# Selected configuration interaction with a rigorous bound on everything left out: 6 electrons in 5 orbitals of cyclopropylamine

Cyclopropylamine (C₃H₇N, SMILES NC1CC1, with its heavy atoms numbered from the left). Bond lengths in Å: N–C2 1.43; C3–C4 1.50. We keep 6 electrons in 5 localized RHF/cc-pVDZ orbitals, and freeze the other 26. Filled in the mean field: 1 = σ(C3–C4), 2 = sp(N), 3 = σ(N–C2). Empty: 4 = σ*(N–C2), 5 = σ*(C3–C4). The exchange integrals (pq|pq) listed below are rounded up, to keep the repulsion positive.

H = Σ h_pq E_pq + ½ Σ (pq|rs) (E_pq E_rs − δ_qr E_ps), where E_pq = a†_p↑ a_q↑ + a†_p↓ a_q↓. It is defined by these rounded integrals, in units of 5 millihartree, with h_pq = h_qp and (pq|rs) = (qp|rs) = (rs|pq). Any others are zero.
h11 = −439, h22 = −512, h33 = −622, h44 = −409, h55 = −269, h12 = −2, h14 = −6, h15 = −1, h23 = −26, h24 = −15, h25 = 1, h34 = −41
(11|11) = 131, (11|22) = 38, (11|33) = 50, (11|44) = 54, (11|55) = 120, (22|22) = 141, (22|33) = 105, (22|44) = 101, (22|55) = 38, (33|33) = 153, (33|44) = 137, (33|55) = 51, (44|44) = 135, (44|55) = 54, (55|55) = 121
(12|12) = 1, (13|13) = 1, (14|14) = 1, (15|15) = 30, (23|23) = 8, (24|24) = 6, (34|34) = 34, (45|45) = 1
(11|12) = 1, (11|13) = −2, (11|14) = −2, (11|23) = −1, (11|24) = 2, (11|34) = −8, (22|13) = 1, (22|14) = 2, (22|23) = 8, (22|24) = 2, (22|34) = 26, (33|13) = 1, (33|14) = 2, (33|23) = 2, (33|24) = 6, (33|34) = 9, (44|13) = 1, (44|14) = 3, (44|23) = 2, (44|24) = 5, (44|34) = 3, (55|12) = 1, (55|13) = −2, (55|14) = −2, (55|23) = −1, (55|24) = 2, (55|34) = −8
(13|34) = 1, (15|23) = 1, (15|45) = −1, (23|24) = 5, (23|34) = 3, (24|34) = −1

Proved bounds are rounded outwards, and the gaps between them come from the printed numbers. Means, estimates and other approximate numbers below are rounded one at a time, so a list of them can miss its exact total in the last digit, and one that shows as zero may just be small.

Let E be the lowest energy of 6 electrons with total spin 0. Diagonalizing H among a few configurations gives an upper bound, and second-order perturbation theory estimates what the others add. The aim is to turn that estimate into a lower bound, without using any matrix element between two of the others. Write n1 = E_11, T12 = E_12 + E_21 and so on.

## A cheap bound that depends only on the occupations

Let δn = n − (2, 2, 2, 0, 0), and let X_pq be δn_p for p = q and T_pq for p < q. Let W = ½ Σ (pq|rs) X_pq X_rs, summed over p ≤ q and r ≤ s. Then H − W is a one-electron operator, which is h plus the mean field's Hartree potential, less its Hartree energy and the self-interaction ½ Σ (pr|rq) E_pq:
H − W = −2040 − 83 δn1 − 22 δn2 − 104 δn3 + 86.5 δn4 + 73 δn5 − 0.5 T12 + 0.5 T13 − 2.5 T14 − T15 − 12.5 T23 + T25 + 4.5 T34
Completing the square on each T in W leaves a screened repulsion between the δn alone. Rounded, with its diagonal lowered until an exact Cholesky factorization shows that W − W′ is a sum of squares, it is
W′ = 59 δn1² + 55.5 δn2² + 67 δn3² + 59 δn4² + 54 δn5² + 50 δn1 δn2 + 53 δn1 δn3 + 59 δn1 δn4 + 108 δn1 δn5 + 95 δn2 δn3 + 93 δn2 δn4 + 50 δn2 δn5 + 121 δn3 δn4 + 54 δn3 δn5 + 59 δn4 δn5
Squaring a_p ± a_q and its adjoint shows that ±T_pq is at most n_p + n_q, at most 4 − n_p − n_q, and so at most 2. Bound each T in H − W by the first of these if the mean field puts fewer than two electrons in p and q, by the second if it puts more, and otherwise by 2. Then H ≥ M, where
M = −2058 − 82 δn1 − 9 δn2 − 91 δn3 + 86.5 δn4 + 73 δn5 + W′

From here on, write the occupations in a row, and measure energies from that of the mean-field determinant 22200, which is −1969. M is −89 there, so it is a poor bound by itself. But it is positive for most occupations, and only one of the 45 ways to occupy the orbitals with this spin has M ≤ 0:
22200: −89

## Completing the square on the coupling

Let P project on some chosen occupations, with all their spin couplings, and Q on the rest. Take an energy L below the M of all the rest, and let D = Q (M − L) Q and C = Q H P. Then
H − L = (D + C)† D⁻¹ (D + C) + Q (H − M) Q + [P (H − L) P − C† D⁻¹ C].
The first two terms are nonnegative, so E ≥ L whenever the small matrix in brackets is. That matrix is second-order perturbation theory, with M in its denominators in place of the true energies. In each round below, the matrix in brackets was checked to be positive in exact arithmetic, and the upper bound, which is the lowest eigenvalue of PHP rounded up, was checked too. We stop if the two bounds differ by less than 1 millihartree plus 12% of the upper bound's size. Start with P as the occupations just listed.

## Round 1

P has one state. The upper bound is 0.00, and the highest L that works is −7.84. The lowest eigenvector x of the matrix in brackets has its main weights of about 1.00 on 22200.
For the main occupations outside P, the table shows the length v of the part of Hx that has them, the mean energy H̄ of that part, and how much it lowers the energy of x in perturbation theory and in the bound. The table has up to ten of them, those for which its last column is largest.

| occupations | v | H̄ | M | v²/(H̄ − L) | v²/(M − L) |
| --- | --- | --- | --- | --- | --- |
| 22110 | 1.41 | 233.0 | 93.5 | 0.01 | 0.02 |
| 22020 | 34.00 | 412.0 | 286 | 2.75 | 3.93 |
| 21201 | 1.41 | 175.0 | 52.5 | 0.01 | 0.03 |
| 21120 | 1.41 | 342.0 | 209.5 | 0.01 | 0.01 |
| 20220 | 6.00 | 340.0 | 188 | 0.10 | 0.18 |
| 12210 | 1.41 | 216.0 | 138.5 | 0.01 | 0.01 |
| 12201 | 1.41 | 193.0 | 71 | 0.01 | 0.03 |
| 02220 | 1.00 | 588.0 | 484 | 0.00 | 0.00 |
| 02202 | 30.00 | 338.0 | 241 | 2.60 | 3.62 |

Summed over everything outside P, with unrounded values, the energy of x is lowered by about 5.50 in perturbation theory and by 7.84 in the bound.
In the table, the difference is largest for 22020 and 02202, so move those into P.

## Round 2

P has three states. The upper bound is −5.39, and the highest L that works is −5.71. The lowest eigenvector x of the matrix in brackets has its main weights of about 0.99 on 22200.

Summed over everything outside P, with unrounded values, the energy of x is lowered by about 0.18 in perturbation theory and by 0.31 in the bound.
The two bounds are now close, so stop here.

## Result

So −1974.71 ≤ E ≤ −1974.39 is proved for this Hamiltonian. The window is 0.32 wide (about 1.6 millihartree), against the 5.39 by which the upper bound lies below the mean-field determinant. Diagonalizing in floating point gives E ≈ −1974.58, which isn't part of the proof.

# The same method for 6 electrons in 5 orbitals of cyclopropylamine with its N–C2 bond stretched to 2.00 Å

Cyclopropylamine (C₃H₇N, SMILES NC1CC1, with its heavy atoms numbered from the left), with its N–C2 bond stretched from 1.43 to 2.00 Å. Bond lengths in Å: C3–C4 1.50. We keep 6 electrons in 5 localized RHF/cc-pVDZ orbitals, and freeze the other 26. Filled in the mean field: 1 = σ(C3–C4), 2 = sp(N), 3 = σ(N–C2). Empty: 4 = σ*(N–C2), 5 = σ*(C3–C4). The exchange integrals (pq|pq) listed below are rounded up, to keep the repulsion positive.

H = Σ h_pq E_pq + ½ Σ (pq|rs) (E_pq E_rs − δ_qr E_ps), where E_pq = a†_p↑ a_q↑ + a†_p↓ a_q↓. It is defined by these rounded integrals, in units of 5 millihartree, with h_pq = h_qp and (pq|rs) = (qp|rs) = (rs|pq). Any others are zero.
h11 = −420, h22 = −485, h33 = −475, h44 = −396, h55 = −250, h12 = −2, h13 = 5, h14 = −7, h15 = −1, h23 = −28, h24 = −14, h34 = −44
(11|11) = 131, (11|22) = 32, (11|33) = 45, (11|44) = 51, (11|55) = 120, (22|22) = 147, (22|33) = 92, (22|44) = 88, (22|55) = 32, (33|33) = 110, (33|44) = 106, (33|55) = 46, (44|44) = 113, (44|55) = 51, (55|55) = 121
(12|12) = 1, (13|13) = 1, (14|14) = 1, (15|15) = 30, (23|23) = 7, (24|24) = 6, (34|34) = 34, (45|45) = 1
(11|12) = 1, (11|13) = −2, (11|14) = −5, (11|24) = 2, (11|34) = −11, (22|13) = 2, (22|14) = 3, (22|15) = 1, (22|23) = 4, (22|24) = 2, (22|34) = 31, (33|14) = 4, (33|23) = 5, (33|24) = 5, (33|34) = 8, (44|13) = −1, (44|14) = 4, (44|23) = 4, (44|24) = 5, (44|34) = −1, (55|12) = 1, (55|13) = −2, (55|14) = −4, (55|24) = 2, (55|34) = −11
(13|34) = 2, (15|45) = −2, (23|24) = 6, (23|34) = 1

Let E be the lowest energy of 6 electrons with total spin 0.

## A cheap bound that depends only on the occupations

Let δn = n − (2, 2, 2, 0, 0), and let X_pq be δn_p for p = q and T_pq for p < q. Let W = ½ Σ (pq|rs) X_pq X_rs, summed over p ≤ q and r ≤ s. Then H − W is a one-electron operator, which is h plus the mean field's Hartree potential, less its Hartree energy and the self-interaction ½ Σ (pr|rq) E_pq:
H − W = −1785 − 86 δn1 − 23.5 δn2 − 57 δn3 + 16.5 δn4 + 70 δn5 − 0.5 T12 + 6 T13 − 2.5 T14 + T15 − 14.5 T23 + 5.5 T34
Completing the square on each T in W leaves a screened repulsion between the δn alone. Rounded, with its diagonal lowered until an exact Cholesky factorization shows that W − W′ is a sum of squares, it is
W′ = 46.5 δn1² + 53 δn2² + 43 δn3² + 44.5 δn4² + 46 δn5² + 59 δn1 δn2 + 65 δn1 δn3 + 66 δn1 δn4 + 89 δn1 δn5 + 71 δn2 δn3 + 77 δn2 δn4 + 56 δn2 δn5 + 85 δn3 δn4 + 62 δn3 δn5 + 62 δn4 δn5
Squaring a_p ± a_q and its adjoint shows that ±T_pq is at most n_p + n_q, at most 4 − n_p − n_q, and so at most 2. Bound each T in H − W by the first of these if the mean field puts fewer than two electrons in p and q, by the second if it puts more, and otherwise by 2. Then H ≥ M, where
M = −1803 − 79.5 δn1 − 8.5 δn2 − 36.5 δn3 + 16.5 δn4 + 70 δn5 + W′

From here on, write the occupations in a row, and measure energies from that of the mean-field determinant 22200, which is −1714. M is −89 there, so it is a poor bound by itself. But it is positive for most occupations, and only three of the 45 ways to occupy the orbitals with this spin have M ≤ 0:
22200: −89, 22110: −33.5, 21210: −43.5

## Completing the square on the coupling

In each round below, the matrix in brackets was checked to be positive in exact arithmetic, and the upper bound, which is the lowest eigenvalue of PHP rounded up, was checked too. Start with P as the occupations just listed.

## Round 1

P has three states. The upper bound is −0.11, and the highest L that works is −26.31. The lowest eigenvector x of the matrix in brackets has its main weights of about 1.00 on 22200.

| occupations | v | H̄ | M | v²/(H̄ − L) | v²/(M − L) |
| --- | --- | --- | --- | --- | --- |
| 22020 | 34.86 | 171.0 | 27 | 6.16 | 22.80 |
| 21120 | 0.70 | 167.0 | 10 | 0.00 | 0.01 |
| 20220 | 6.38 | 222.0 | 43 | 0.16 | 0.59 |
| 12210 | 0.33 | 141.0 | 32 | 0.00 | 0.00 |
| 12201 | 1.41 | 193.0 | 64 | 0.01 | 0.02 |
| 12120 | 0.12 | 222.0 | 90.5 | 0.00 | 0.00 |
| 02220 | 1.00 | 422.0 | 203 | 0.00 | 0.00 |
| 02202 | 29.95 | 338.0 | 224 | 2.46 | 3.58 |
| 02112 | 1.73 | 449.0 | 277.5 | 0.01 | 0.01 |
| 01212 | 0.52 | 412.0 | 267.5 | 0.00 | 0.00 |

Summed over everything outside P, with unrounded values, the energy of x is lowered by about 8.81 in perturbation theory and by 27.02 in the bound.
In the table, the difference is largest for 22020, so move that into P.

## Round 2

P has four states. The upper bound is −6.54, and the highest L that works is −14.90. The lowest eigenvector x of the matrix in brackets has its main weights of about 0.70 on 22200, 0.08 on 22020 and 0.22 on 21210.

| occupations | v | H̄ | M | v²/(H̄ − L) | v²/(M − L) |
| --- | --- | --- | --- | --- | --- |
| 21120 | 24.96 | 167.0 | 10 | 3.42 | 25.02 |
| 20220 | 6.38 | 222.0 | 43 | 0.17 | 0.70 |
| 12210 | 1.74 | 141.0 | 32 | 0.02 | 0.06 |
| 12201 | 1.18 | 193.0 | 64 | 0.01 | 0.02 |
| 12120 | 2.14 | 222.0 | 90.5 | 0.02 | 0.04 |
| 11202 | 0.93 | 347.0 | 191.5 | 0.00 | 0.00 |
| 02202 | 25.07 | 338.0 | 224 | 1.78 | 2.63 |
| 02112 | 2.43 | 449.0 | 277.5 | 0.01 | 0.02 |
| 02022 | 8.38 | 503.0 | 336 | 0.14 | 0.20 |
| 01212 | 13.98 | 412.0 | 267.5 | 0.46 | 0.69 |

Summed over everything outside P, with unrounded values, the energy of x is lowered by about 6.04 in perturbation theory and by 29.40 in the bound.
In the table, the difference is largest for 21120, so move that into P.

## Round 3

P has five states. The upper bound is −6.62, and the highest L that works is −10.98. The lowest eigenvector x of the matrix in brackets has its main weights of about 0.96 on 22200 and 0.04 on 22020.

| occupations | v | H̄ | M | v²/(H̄ − L) | v²/(M − L) |
| --- | --- | --- | --- | --- | --- |
| 20220 | 5.52 | 222.0 | 43 | 0.13 | 0.56 |
| 12210 | 0.60 | 141.0 | 32 | 0.00 | 0.01 |
| 12201 | 1.39 | 193.0 | 64 | 0.01 | 0.03 |
| 12120 | 1.39 | 222.0 | 90.5 | 0.01 | 0.02 |
| 12021 | 0.27 | 361.0 | 178 | 0.00 | 0.00 |
| 12012 | 0.53 | 420.0 | 259 | 0.00 | 0.00 |
| 02220 | 0.79 | 422.0 | 203 | 0.00 | 0.00 |
| 02202 | 29.44 | 338.0 | 224 | 2.48 | 3.69 |
| 02022 | 5.65 | 503.0 | 336 | 0.06 | 0.09 |
| 01122 | 1.16 | 501.0 | 319 | 0.00 | 0.00 |

Summed over everything outside P, with unrounded values, the energy of x is lowered by about 2.70 in perturbation theory and by 4.41 in the bound.
In the table, the difference is largest for 20220 and 02202, so move those into P.

## Round 4

P has seven states. The upper bound is −9.23, and the highest L that works is −9.52. The lowest eigenvector x of the matrix in brackets has its main weights of about 0.95 on 22200 and 0.04 on 22020.

Summed over everything outside P, with unrounded values, the energy of x is lowered by about 0.18 in perturbation theory and by 0.29 in the bound.
The two bounds are now close, so stop here.

## Result

So −1723.52 ≤ E ≤ −1723.23 is proved for this Hamiltonian. The window is 0.29 wide (about 1.4 millihartree), against the 9.23 by which the upper bound lies below the mean-field determinant. Diagonalizing in floating point gives E ≈ −1723.40, which isn't part of the proof.

# The same method for 6 electrons in 5 orbitals of cyclopropylamine with its N–C2 bond stretched to 2.95 Å

Cyclopropylamine (C₃H₇N, SMILES NC1CC1, with its heavy atoms numbered from the left), with its N–C2 bond stretched from 1.43 to 2.95 Å. Bond lengths in Å: C3–C4 1.50. We keep 6 electrons in 5 localized RHF/cc-pVDZ orbitals, and freeze the other 26. Filled in the mean field: 1 = σ(C3–C4), 2 = sp(N), 3 = σ(N–C2). Empty: 4 = σ*(N–C2), 5 = σ*(C3–C4). The exchange integrals (pq|pq) listed below are rounded up, to keep the repulsion positive.

H = Σ h_pq E_pq + ½ Σ (pq|rs) (E_pq E_rs − δ_qr E_ps), where E_pq = a†_p↑ a_q↑ + a†_p↓ a_q↓. It is defined by these rounded integrals, in units of 5 millihartree, with h_pq = h_qp and (pq|rs) = (qp|rs) = (rs|pq). Any others are zero.
h11 = −402, h22 = −468, h33 = −380, h44 = −350, h55 = −230, h12 = −1, h13 = 6, h14 = −5, h15 = −1, h23 = −15, h24 = −10, h34 = −49
(11|11) = 131, (11|22) = 26, (11|33) = 41, (11|44) = 50, (11|55) = 120, (22|22) = 152, (22|33) = 83, (22|44) = 75, (22|55) = 26, (33|33) = 82, (33|44) = 82, (33|55) = 40, (44|44) = 92, (44|55) = 49, (55|55) = 121
(12|12) = 1, (13|13) = 1, (14|14) = 2, (15|15) = 30, (23|23) = 8, (24|24) = 7, (34|34) = 36, (45|45) = 1
(11|13) = −2, (11|14) = −9, (11|23) = 1, (11|24) = 1, (11|34) = −14, (22|13) = 3, (22|14) = 5, (22|24) = 1, (22|34) = 37, (33|14) = 5, (33|23) = 4, (33|24) = 3, (33|34) = 9, (44|13) = −2, (44|14) = 5, (44|23) = 3, (44|24) = 3, (44|34) = −5, (55|13) = −2, (55|14) = −8, (55|23) = 1, (55|24) = 1, (55|34) = −14
(12|23) = 1, (12|24) = 1, (13|34) = 4, (15|45) = −4, (23|24) = 7

Let E be the lowest energy of 6 electrons with total spin 0.

## A cheap bound that depends only on the occupations

Let δn = n − (2, 2, 2, 0, 0), and let X_pq be δn_p for p = q and T_pq for p < q. Let W = ½ Σ (pq|rs) X_pq X_rs, summed over p ≤ q and r ≤ s. Then H − W is a one-electron operator, which is h plus the mean field's Hartree potential, less its Hartree energy and the self-interaction ½ Σ (pr|rq) E_pq:
H − W = −1630 − 88.5 δn1 − 30 δn2 − 31.5 δn3 − 5 δn4 + 66 δn5 − T12 + 8.5 T13 − 1.5 T14 − T15 − 7 T23 − 2 T24 + 9.5 T34
Completing the square on each T in W leaves a screened repulsion between the δn alone. Rounded, with its diagonal lowered until an exact Cholesky factorization shows that W − W′ is a sum of squares, it is
W′ = 41.5 δn1² + 48 δn2² + 30.5 δn3² + 36 δn4² + 40.5 δn5² + 62 δn1 δn2 + 66 δn1 δn3 + 69 δn1 δn4 + 78 δn1 δn5 + 60 δn2 δn3 + 64 δn2 δn4 + 59 δn2 δn5 + 67 δn3 δn4 + 62 δn3 δn5 + 65 δn4 δn5
Squaring a_p ± a_q and its adjoint shows that ±T_pq is at most n_p + n_q, at most 4 − n_p − n_q, and so at most 2. Bound each T in H − W by the first of these if the mean field puts fewer than two electrons in p and q, by the second if it puts more, and otherwise by 2. Then H ≥ M, where
M = −1658 − 79 δn1 − 22 δn2 − 16 δn3 − 5 δn4 + 66 δn5 + W′

From here on, write the occupations in a row, and measure energies from that of the mean-field determinant 22200, which is −1555. M is −103 there, so it is a poor bound by itself. But it is positive for most occupations, and only nine of the 45 ways to occupy the orbitals with this spin have M ≤ 0:
22200: −103, 22110: −92.5, 22101: −12, 22020: −83, 22011: −4.5, 21210: −66, 21120: −54.5, 12210: −20.5, 12120: −8

## Completing the square on the coupling

In each round below, the matrix in brackets was checked to be positive in exact arithmetic, and the upper bound, which is the lowest eigenvalue of PHP rounded up, was checked too. Start with P as the occupations just listed.

## Round 1

P has nine states. The upper bound is −15.65, and the highest L that works is −20.41. The lowest eigenvector x of the matrix in brackets has its main weights of about 0.83 on 22200 and 0.15 on 22020.

| occupations | v | H̄ | M | v²/(H̄ − L) | v²/(M − L) |
| --- | --- | --- | --- | --- | --- |
| 20220 | 4.71 | 210.0 | 11 | 0.10 | 0.71 |
| 12201 | 1.30 | 191.0 | 46 | 0.01 | 0.03 |
| 12021 | 0.54 | 265.0 | 66 | 0.00 | 0.00 |
| 12012 | 2.17 | 337.0 | 151.5 | 0.01 | 0.03 |
| 02220 | 0.82 | 343.0 | 79 | 0.00 | 0.01 |
| 02202 | 27.59 | 334.0 | 203 | 2.15 | 3.41 |
| 02112 | 3.12 | 402.0 | 213.5 | 0.02 | 0.04 |
| 02022 | 11.53 | 408.0 | 223 | 0.31 | 0.55 |
| 01212 | 1.82 | 397.0 | 238 | 0.01 | 0.01 |
| 01122 | 1.67 | 448.0 | 249.5 | 0.01 | 0.01 |

Summed over everything outside P, with unrounded values, the energy of x is lowered by about 2.62 in perturbation theory and by 4.79 in the bound.
In the table, the difference is largest for 20220 and 02202, so move those into P.

## Round 2

P has eleven states. The upper bound is −17.90, and the highest L that works is −18.94. The lowest eigenvector x of the matrix in brackets has its main weights of about 0.82 on 22200 and 0.16 on 22020.

Summed over everything outside P, with unrounded values, the energy of x is lowered by about 0.60 in perturbation theory and by 1.08 in the bound.
The two bounds are now close, so stop here.

## Result

So −1573.94 ≤ E ≤ −1572.90 is proved for this Hamiltonian. The window is 1.04 wide (about 5.2 millihartree), against the 17.9 by which the upper bound lies below the mean-field determinant. Diagonalizing in floating point gives E ≈ −1573.48, which isn't part of the proof.